Certified correlations of a spin-(½, ½, ½, 5/2) Heisenberg strip with four sites and two triangles per cell

Each cell n ∈ ℤ has spins aₙ, bₙ, cₙ and dₙ of lengths ½, ½, ½ and 5/2 (ħ = 1), and

H = Σₙ [aₙ·bₙ + aₙ·cₙ + aₙ·aₙ₊₁ + bₙ·cₙ + bₙ·dₙ + cₙ·dₙ].

Bound the mean of O = aₙ·aₙ₊₁, averaged over n, in every ground state, and then other correlations.

Bounds, including those on probabilities, are rounded outwards (lower ones down, upper ones up). Widths and probabilities come from the printed bounds.

The spectrum of O runs from −0.75 to 0.25. A matrix-product state of bond dimension χ = 48 has energy at most U = −4.0571 per cell. A ground state of H is a trial state for H + tΣₙO, so if that operator's energy is at least L(t), then t⟨O⟩ ≥ L(t) − U.

For t = −1, that operator is the sum of the translates of

K = a₁·b₁ + a₁·c₁ + b₁·c₁ + b₁·d₁ + c₁·d₁.

The cluster also holds a₂, which this operator leaves free but the sectors count. The lowest sectors of K begin at −2.75 for total spin ½, −3.75 for 3/2 and −3.75 for 5/2. So ⟨O⟩ ≤ (−3.75 + 4.0571)/(−1) ≤ −0.307.

Averaged over translations, any state's density matrix on the consecutive sites a₁, b₁, c₁, d₁, a₂, b₂, c₂, d₂, a₃ (written a₁…a₃) has equal marginals on its first and last five spins. Minimizing the energy over all such matrices, at round values of t picked with hindsight from the optimization below, gives:

t | L(t) | ⟨O⟩
−2 | −3.964 | ≤ −0.046
−1 | −3.751 | ≤ −0.306
−0.5 | −3.911 | ≤ −0.292
1 | −4.506 | ≥ −0.449
2 | −4.951 | ≥ −0.447
5 | −6.371 | ≥ −0.463

With t optimized for each side, and shown rounded, the interval closes as follows. Each row rests on separate certificates, which are not printed. Widths are fractions of the operator's spectral range.

best cluster tried of each length, by L(0) | L(0) | best t (lower, upper) | ⟨O⟩ | width | time
a₁…a₂ | −4.253 | 14, −1.0 | −0.749 to −0.307 | 44% | 0.3 s
d₁…a₃ | −4.230 | 9.7, −0.976 | −0.748 to −0.307 | 44% | 0.5 s
a₁…c₂ | −4.230 | 9.4, −0.976 | −0.748 to −0.307 | 44% | 0.2 s
a₁…d₂ | −4.230 | 9.4, −0.976 | −0.748 to −0.307 | 44% | 1 s
a₁…a₃ | −4.096 | 1.5, −0.849 | −0.446 to −0.309 | 14% | 3 s

Without any U, a₁…a₃ allows −0.501 to 0.25; with U = −2.99999 (χ = 1), −0.501 to 0.25; with U = −3.752 (χ = 2), −0.500 to −0.001; with U = −4.008 (χ = 4), −0.469 to −0.257.

The same method bounds other means. The last two columns, from the density matrix that gives L(0) and from the trial state, are uncertified.

operator | spectral range | proved on a₁…a₃ | width | at L(0) | trial state
aₙ·bₙ | 1 | −0.377 to −0.173 | 20% | −0.277 | −0.274
aₙ·aₙ₊₁ | 1 | −0.446 to −0.309 | 14% | −0.385 | −0.356
bₙ·cₙ | 1 | 0.236 to 0.25 | 1.4% | 0.250 | 0.250
bₙ·dₙ | 3 | −1.749 to −1.599 | 5.0% | −1.704 | −1.702
dₙ·aₙ₊₁ | 3 | −1.446 to −0.700 | 25% | −1.186 | −1.058
cₙ·aₙ₊₁ | 1 | 0.117 to 0.232 | 12% | 0.193 | 0.175
dₙ·bₙ₊₁ | 3 | 0.353 to 1.182 | 28% | 1.040 | 0.869
aₙ·dₙ | 3 | 0.887 to 1.246 | 12% | 1.161 | 1.132
cₙ·bₙ₊₁ | 1 | −0.244 to −0.050 | 19% | −0.161 | −0.135

These averages over n have consequences. The spins aₙ and aₙ₊₁ are entangled for at least some n, as −0.309 < −0.25, the limit for separable states, and form a singlet with mean probability 55.9 to 69.6%. The term bₙ·cₙ has a positive mean energy, at least 0.236. The spins bₙ and dₙ are entangled for at least some n, as −1.599 < −1.25.